A self-gravitating Bose mixture of 10 + 3 particles with masses 1 and 5

In the 3D continuum (ħ = 1), 10 bosons A of mass 1 and 3 bosons B of mass 5 attract through −g/r, with g = 1 for AA, 25 for BB and 5 for AB. Bound the lowest energy E at zero total momentum.

Final and intermediate bounds are rounded outwards (lower ones down, upper ones up). Gaps come from the printed bounds.

1. Sharing the kinetic energy. Give like pairs k = (pᵢ − pⱼ)/2, and unlike ones, with i in A, k = xpᵢ − ypⱼ, where x + y = 1. Each k is conjugate to its pair's separation, so if the kinetic energy is Σ ak², H is a sum of hydrogen atoms, each at least −g²/(4a). Let S and S′ be each species' sum of p², and ±Q its total momentum. Then Σ k² is (10S − Q²)/4 over AA, (3S′ − Q²)/4 over BB, and 3x²S + 10y²S′ + 2xyQ² over AB. Matching the kinetic energy fixes the three a. The best x below comes from a scan.
x = 5/6: 0.08(10S − Q²)/4 + 0.08(3S′ − Q²)/4 + 0.144(25S/12 + 5S′/18 + 5Q²/18) = S/2 + S′/10,
so E ≥ −(45·1²/0.08 + 3·25²/0.08 + 30·5²/0.144)/4 = −87625/12 ≥ −7303.
x = 0.9: (154/6845)(10S − Q²)/4 + (746/6845)(3S′ − Q²)/4 + (250/1369)(2.43S + S′/10 + 0.18Q²) = S/2 + S′/10,
so E ≥ −(45·1²/(154/6845) + 3·25²/(746/6845) + 30·5²/(250/1369))/4 ≥ −5828.

2. Local energy. For ψ > 0, E is at least the least Hψ/ψ (Barta). Take a product of e^(−cr) over pairs, with c = μg and μ the reduced mass. Every 1/r cancels, each pair leaves −c²/(2μ), and each angle leaves −w cos θ, with w the product of the corner's two c over its mass. Maximize each triangle's three angles together. With unit vectors eᵢ along the opposite sides, taken round the triangle, Σ wᵢ cos θᵢ = w₁w₂w₃(Σ 1/wᵢ² − |Σ eᵢ/wᵢ|²)/2. Drop the square, unless one 1/w outweighs the other two: then the maximum is on a line, the two larger w less the smallest. Here c = 1/2 for AA, 125/2 for BB and 25/6 for AB, and the pairs leave −45·(1/4) − 3·(3125/4) − 30·(125/12) = −5335/2.
120 triangles AAA: w = 1/4, 1/4, 1/4 give at most 3·(1/4)/2 = 0.375
135 triangles AAB: w = 25/12, 25/12, 125/36 give at most ((125/36)·(25/12)/(25/12) + (125/36)·(25/12)/(25/12) + (25/12)·(25/12)/(125/36))/2 ≤ 4.098
30 triangles ABB: w = 625/36, 625/12, 625/12 give at most 625/12 + 625/12 − 625/36 ≤ 86.81
One triangle BBB: w = 3125/4, 3125/4, 3125/4 give at most 3·(3125/4)/2 ≤ 1172
So E ≥ −5335/2 − 120·0.375 − 135·4.098 − 30·86.81 − 1172 ≥ −7043.

3. Product states. Any state bounds E from above, by −V²/(4T) after the best dilation, where V is its attraction and T its kinetic energy less the centre of mass's. N particles of mass m add N(1/m − 1/25)⟨p²⟩/2 to T. Clouds from e^(−ar) and e^(−br) have ⟨1/r₁₂⟩ = ab(a² + 3ab + b²)/(a + b)³, which is 5a/8 at a = b. For e^(−ar²/2) and e^(−br²/2) it's 2√(ab/(π(a + b))). T is 4.8 of an A's ⟨p²⟩ plus 0.24 of a B's.
With A in e^(−r) and B in e^(−6r), T = 4.8 + 0.24·36 = 13.44 and V = 45·5·1/8 + 75·5·6/8 + 150·6·(1² + 3·6 + 6²)/7³ ≥ 453.68. So E ≤ −453.68²/(4·13.44) ≤ −3828.
With A in e^(−r²/2) and B in e^(−37r²/2), T = 1.5·(4.8 + 0.24·37) = 20.52 and V = (2/√π)(45·√(1/2) + 75·√(37/2) + 150·√(37/38)) ≥ 566.92. So E ≤ −566.92²/(4·20.52) ≤ −3915.

Result: −5828 ≤ E ≤ −3915. Relative to the trial state's total binding, 3915, the gaps are 86.5% (shared kinetic energy at x = 5/6), 48.9% (shared kinetic energy at x = 0.9) and 79.9% (local energy). Alone, each species' energy is at least −N²(N − 1)mg²/16 (Hall–Post), or −225/4 − 28125/8 in all, so mixing gains at least 343.

Second case. 10 bosons A of mass 1 and 3 bosons B of mass 5 attract through −g/r, with g = 1 for AA, 1 for BB and 1 for AB.

1. Sharing the kinetic energy.
x = 5/6: 0.08(10S − Q²)/4 + 0.08(3S′ − Q²)/4 + 0.144(25S/12 + 5S′/18 + 5Q²/18) = S/2 + S′/10,
so E ≥ −(45·1²/0.08 + 3·1²/0.08 + 30·1²/0.144)/4 = −2425/12 ≥ −202.1.
x = 0.76: (2758/22815)(10S − Q²)/4 + (1042/22815)(3S′ − Q²)/4 + (3125/27378)(1.7328S + 0.576S′ + 0.3648Q²) = S/2 + S′/10,
so E ≥ −(45·1²/(2758/22815) + 3·1²/(1042/22815) + 30·1²/(3125/27378))/4 ≥ −175.2.

2. Local energy. Here c = 1/2 for AA, 5/2 for BB and 5/6 for AB, and the pairs leave −45·(1/4) − 3·(5/4) − 30·(5/12) = −55/2.
120 triangles AAA: w = 1/4, 1/4, 1/4 give at most 3·(1/4)/2 = 0.375
135 triangles AAB: w = 5/12, 5/12, 5/36 give at most 5/12 + 5/12 − 5/36 ≤ 0.6945
30 triangles ABB: w = 25/36, 5/12, 5/12 give at most ((25/36)·(5/12)/(5/12) + (25/36)·(5/12)/(5/12) + (5/12)·(5/12)/(25/36))/2 ≤ 0.8195
One triangle BBB: w = 5/4, 5/4, 5/4 give at most 3·(5/4)/2 = 1.875
So E ≥ −55/2 − 120·0.375 − 135·0.6945 − 30·0.8195 − 1.875 ≥ −192.8.

3. Product states. T is 4.8 of an A's ⟨p²⟩ plus 0.24 of a B's.
With A in e^(−7r) and B in e^(−15r), T = 4.8·49 + 0.24·225 = 289.2 and V = 45·5·7/8 + 3·5·15/8 + 30·7·15·(7² + 3·7·15 + 15²)/22³ ≥ 399.24. So E ≤ −399.24²/(4·289.2) ≤ −137.7.
With A in e^(−3r²/2) and B in e^(−11r²/2), T = 1.5·(4.8·3 + 0.24·11) = 25.56 and V = (2/√π)(45·√(3/2) + 3·√(11/2) + 30·√(33/14)) ≥ 122.09. So E ≤ −122.09²/(4·25.56) ≤ −145.7.

Result: −175.2 ≤ E ≤ −145.7. Relative to the trial state's total binding, 145.7, the gaps are 38.7% (shared kinetic energy at x = 5/6), 20.2% (shared kinetic energy at x = 0.76) and 32.3% (local energy). Alone, each species' energy is at least −N²(N − 1)mg²/16 (Hall–Post), or −225/4 − 45/8 in all, so mixing gains at least 83.8.

Third case. 10 bosons A of mass 1 and 3 bosons B of mass 5 attract through −g/r, with g = 1 for AA, 1 for BB and 2 for AB.

1. Sharing the kinetic energy.
x = 5/6: 0.08(10S − Q²)/4 + 0.08(3S′ − Q²)/4 + 0.144(25S/12 + 5S′/18 + 5Q²/18) = S/2 + S′/10,
so E ≥ −(45·1²/0.08 + 3·1²/0.08 + 30·2²/0.144)/4 = −1075/3 ≥ −358.4.
x = 0.81: (89074/937445)(10S − Q²)/4 + (64826/937445)(3S′ − Q²)/4 + (25000/187489)(1.9683S + 0.361S′ + 0.3078Q²) = S/2 + S′/10,
so E ≥ −(45·1²/(89074/937445) + 3·1²/(64826/937445) + 30·2²/(25000/187489))/4 ≥ −354.3.

2. Local energy. Here c = 1/2 for AA, 5/2 for BB and 5/3 for AB, and the pairs leave −45·(1/4) − 3·(5/4) − 30·(5/3) = −65.
120 triangles AAA: w = 1/4, 1/4, 1/4 give at most 3·(1/4)/2 = 0.375
135 triangles AAB: w = 5/6, 5/6, 5/9 give at most ((5/6)·(5/6)/(5/9) + (5/6)·(5/9)/(5/6) + (5/6)·(5/9)/(5/6))/2 ≤ 1.181
30 triangles ABB: w = 25/9, 5/6, 5/6 give at most ((25/9)·(5/6)/(5/6) + (25/9)·(5/6)/(5/6) + (5/6)·(5/6)/(25/9))/2 ≤ 2.903
One triangle BBB: w = 5/4, 5/4, 5/4 give at most 3·(5/4)/2 = 1.875
So E ≥ −65 − 120·0.375 − 135·1.181 − 30·2.903 − 1.875 = −358.4.

3. Product states. T is 4.8 of an A's ⟨p²⟩ plus 0.24 of a B's.
With A in e^(−4r) and B in e^(−9r), T = 4.8·16 + 0.24·81 = 96.24 and V = 45·5·4/8 + 3·5·9/8 + 60·4·9·(4² + 3·4·9 + 9²)/13³ ≥ 330.92. So E ≤ −330.92²/(4·96.24) ≤ −284.4.
With A in e^(−r²/2) and B in e^(−2r²), T = 1.5·(4.8 + 0.24·4) = 8.64 and V = (2/√π)(45·√(1/2) + 3·√2 + 60·√0.8) ≥ 101.24. So E ≤ −101.24²/(4·8.64) ≤ −296.5.

Result: −354.3 ≤ E ≤ −296.5. Relative to the trial state's total binding, 296.5, the gaps are 20.9% (shared kinetic energy at x = 5/6), 19.5% (shared kinetic energy at x = 0.81) and 20.9% (local energy). Alone, each species' energy is at least −N²(N − 1)mg²/16 (Hall–Post), or −225/4 − 45/8 in all, so mixing gains at least 234.6.